Order of two Bloch levels at X in a square lattice with plane group p4

A particle in the infinite continuum has H = −∇² + V, with

V = 0.4 C₁ − 0.4 C₂ + 0.1 C₃
C₁ = cos x + cos y
C₂ = cos x cos y
C₃ = cos(2x − y) + cos(x + 2y)

Lengths are in units of a/2π and energies of (2πħ/a)²/2m, for a square of side a. Reciprocal vectors G = (h, j) have integer entries, and |G|² = h² + j².

At Bloch vector k = (1/2, 0), sector A is even under (x, y) → (−x, −y). Sector B is odd under (−x, −y). Bound their lowest levels, E_A and E_B, and Δ = E_B − E_A.

Bounds are rounded outwards (lower ones down, upper ones up). Percentages and bounds on Δ come from the printed numbers.

Term by term, V ≥ v = −(0.4×2 + 0.4×1 + 0.1×2) = −1.4.

Sector A has symmetrized waves of kinetic energy 0.25, 1.25, 1.25, …, of which 14 are needed.

function | kinetic energy t | mean square
f₁ = cos(x/2) | 0.25 | 1/2
f₂ = cos(x/2 + y) | 1.25 | 1/2
f₃ = cos(x/2 − y) | 1.25 | 1/2
f₄ = cos(3x/2) | 2.25 | 1/2
f₅ = cos(3x/2 + y) | 3.25 | 1/2
f₆ = cos(3x/2 − y) | 3.25 | 1/2
f₇ = cos(x/2 + 2y) | 4.25 | 1/2
f₈ = cos(x/2 − 2y) | 4.25 | 1/2
f₉ = cos(5x/2) | 6.25 | 1/2
f₁₀ = cos(3x/2 + 2y) | 6.25 | 1/2
f₁₁ = cos(5x/2 + y) | 7.25 | 1/2
f₁₂ = cos(5x/2 − y) | 7.25 | 1/2
f₁₃ = cos(5x/2 + 2y) | 10.25 | 1/2
f₁₄ = cos(7x/2 − y) | 13.25 | 1/2

C₁f₁ = (1/2) f₁ + (1/2) f₂ + (1/2) f₃ + (1/2) f₄
C₂f₁ = (1/4) f₂ + (1/4) f₃ + (1/4) f₅ + (1/4) f₆
C₃f₁ = (1/2) f₆ + (1/2) f₇ + (1/2) f₁₀ + (1/2) f₁₂
Vf₁ = 0.2 f₁ + 0.1 f₂ + 0.1 f₃ + 0.2 f₄ − 0.1 f₅ − 0.05 f₆ + 0.05 f₇ + 0.05 f₁₀ + 0.05 f₁₂
C₁f₄ = (1/2) f₁ + (1/2) f₅ + (1/2) f₆ + (1/2) f₉
C₂f₄ = (1/4) f₂ + (1/4) f₃ + (1/4) f₁₁ + (1/4) f₁₂
C₃f₄ = (1/2) f₃ + (1/2) f₈ + (1/2) f₁₃ + (1/2) f₁₄
Vf₄ = 0.2 f₁ − 0.1 f₂ − 0.05 f₃ + 0.2 f₅ + 0.2 f₆ + 0.05 f₈ + 0.2 f₉ − 0.1 f₁₁ − 0.1 f₁₂ + 0.05 f₁₃ + 0.05 f₁₄

So f₁ has energy θ = 0.25 + 0.2 = 0.45, and squared couplings (after normalization) w₂ = 0.1² = 0.01, w₃ = 0.1² = 0.01, w₄ = 0.2² = 0.04, w₅ = 0.1² = 0.01, w₆ = 0.05² = 0.0025, w₇ = 0.05² = 0.0025, w₁₀ = 0.05² = 0.0025 and w₁₂ = 0.05² = 0.0025. Orthogonal to f₁ and f₄, H ≥ t + v ≥ 1.25 − 1.4 = −0.15. So E = −0.192 is a lower bound if the Schur complement of H − E on f₁ and f₄ is nonnegative. Each other function lowers that by at most the product of its couplings over t + v − E, which leaves 1/2 × [[a, b], [b, c]], with
a = 0.642 − 0.02/0.042 − 0.0125/2.042 − 0.0025/3.042 − 0.0025/5.042 − 0.0025/6.042 ≥ 0.1579
c = 2.442 − 0.0125/0.042 − 0.08/2.042 − 0.0025/3.042 − 0.04/5.042 − 0.02/6.042 − 0.0025/9.042 − 0.0025/12.042 ≥ 2.0926
|b| = |0.2 + 0.015/0.042 + 0.03/2.042 + 0.005/6.042| ≤ 0.5727
As a > 0 and ac ≥ b², E_A ≥ −0.192. From above, f₁ + u f₄ has energy (0.45 + 0.4 u + 2.25 u²)/(1 + u²), and u = −0.11 gives E_A ≤ 0.429.

Sector B starts at t = 0.25, 1.25, 1.25, …, of which 13 are needed.

function | t | mean square
g₁ = sin(x/2) | 0.25 | 1/2
g₂ = sin(x/2 + y) | 1.25 | 1/2
g₃ = sin(x/2 − y) | 1.25 | 1/2
g₄ = sin(3x/2) | 2.25 | 1/2
g₅ = sin(3x/2 + y) | 3.25 | 1/2
g₆ = sin(3x/2 − y) | 3.25 | 1/2
g₇ = sin(x/2 + 2y) | 4.25 | 1/2
g₈ = sin(x/2 − 2y) | 4.25 | 1/2
g₉ = sin(5x/2) | 6.25 | 1/2
g₁₀ = sin(3x/2 + 2y) | 6.25 | 1/2
g₁₁ = sin(3x/2 − 2y) | 6.25 | 1/2
g₁₂ = sin(5x/2 − y) | 7.25 | 1/2
g₁₃ = sin(3x/2 + 3y) | 11.25 | 1/2

C₁g₁ = −(1/2) g₁ + (1/2) g₂ + (1/2) g₃ + (1/2) g₄
C₂g₁ = −(1/4) g₂ − (1/4) g₃ + (1/4) g₅ + (1/4) g₆
C₃g₁ = −(1/2) g₆ − (1/2) g₇ + (1/2) g₁₀ + (1/2) g₁₂
Vg₁ = −0.2 g₁ + 0.3 g₂ + 0.3 g₃ + 0.2 g₄ − 0.1 g₅ − 0.15 g₆ − 0.05 g₇ + 0.05 g₁₀ + 0.05 g₁₂
C₁g₂ = (1/2) g₁ − (1/2) g₃ + (1/2) g₅ + (1/2) g₇
C₂g₂ = −(1/4) g₁ + (1/4) g₄ − (1/4) g₈ + (1/4) g₁₀
C₃g₂ = −(1/2) g₂ + (1/2) g₉ − (1/2) g₁₁ + (1/2) g₁₃
Vg₂ = 0.3 g₁ − 0.05 g₂ − 0.2 g₃ − 0.1 g₄ + 0.2 g₅ + 0.2 g₇ + 0.1 g₈ + 0.05 g₉ − 0.1 g₁₀ − 0.05 g₁₁ + 0.05 g₁₃

Here θ = 0.25 − 0.2 = 0.05, and w₂ = 0.3² = 0.09, w₃ = 0.3² = 0.09, w₄ = 0.2² = 0.04, w₅ = 0.1² = 0.01, w₆ = 0.15² = 0.0225, w₇ = 0.05² = 0.0025, w₁₀ = 0.05² = 0.0025 and w₁₂ = 0.05² = 0.0025. Keeping g₁ and g₂, with E = −0.464 below 1.25 − 1.4:
a = 0.514 − 0.09/0.314 − 0.04/1.314 − 0.0325/2.314 − 0.0025/3.314 − 0.0025/5.314 − 0.0025/6.314 ≥ 0.1812
c = 1.664 − 0.04/0.314 − 0.01/1.314 − 0.04/2.314 − 0.05/3.314 − 0.015/5.314 − 0.0025/10.314 ≥ 1.4935
|b| = |0.3 + 0.06/0.314 + 0.02/1.314 + 0.02/2.314 + 0.01/3.314 + 0.005/5.314| ≤ 0.519
As a > 0 and ac ≥ b², E_B ≥ −0.464. From above, g₁ + u g₂ has energy (0.05 + 0.6 u + 1.2 u²)/(1 + u²), and u = −0.25 gives E_B ≤ −0.023.

So far −0.893 ≤ Δ ≤ 0.169, which leaves the order open. Now let P project on a sector's n functions of least kinetic energy, listed above or not. Ritz's upper bound ignores the rest. Schur's lower bound keeps the couplings to them, but lowers V to −1.4 among them. Aronszajn's lowers W = V + 1.4 ≥ 0 to WP(PWP)⁻¹PW, and also bounds the second level, which Temple's inequality needs.

sector | n | Ritz (upper) | Schur | Aronszajn | Temple | (upper − best lower)/splitting | time
A | 1 | 0.45 | −0.19 | −0.18 | no bound | 113% | 3 ms
A | 3 | 0.431 | 0.327 | 0.334 | 0.287 | 17% | 4 ms
A | 8 | 0.3952 | 0.3927 | 0.3927 | 0.3761 | 0.45% | 3 ms
A | 19 | 0.393189 | 0.393174 | 0.393175 | 0.392942 | 0.0025% | 4 ms
A | 43 | 0.39317603 | 0.39317602 | 0.39317602 | 0.39317598 | 1.8×10⁻⁶% | 7 ms
B | 1 | 0.05 | −0.51 | −0.41 | no bound | 82% | 4 ms
B | 3 | −0.108 | −0.208 | −0.194 | −0.253 | 15% | 3 ms
B | 8 | −0.1632 | −0.1671 | −0.1669 | −0.1791 | 0.66% | 4 ms
B | 19 | −0.166413 | −0.166428 | −0.166428 | −0.166557 | 0.0027% | 4 ms
B | 43 | −0.16642676 | −0.16642677 | −0.16642677 | −0.16642681 | 1.8×10⁻⁶% | 7 ms

Hence −0.55960280 ≤ Δ ≤ −0.55960278, and B is lower. Among all the levels at this k (uncertified), E_A is band 2 and E_B is band 1.

First-order perturbation theory gives Δ = −0.4. Second order gives 0.45 − 0.02/1 − 0.04/2 − 0.0125/3 − 0.0025/4 − 0.0025/6 − 0.0025/7 ≈ 0.40443 for A, which is provably too high, by about 2.0% of |Δ|. For B it gives 0.05 − 0.18/1 − 0.04/2 − 0.0325/3 − 0.0025/4 − 0.0025/6 − 0.0025/7 ≈ −0.16223, which is provably too high, by about 0.75% of |Δ|.

Against E_B ≈ −0.166427, at n = 8 the Ritz value, −0.163297, is 0.003130 too high and the Schur bound, −0.167082, is 0.000655 too low. The omitted part of the state has mean kinetic energy 6.6 and mean potential −0.3 (uncertified), where the bound assumes −1.4. Giving every omitted function the least of their kinetic energies, 6.25, makes the Schur bound −0.167396, which multiplies its error by 1.5.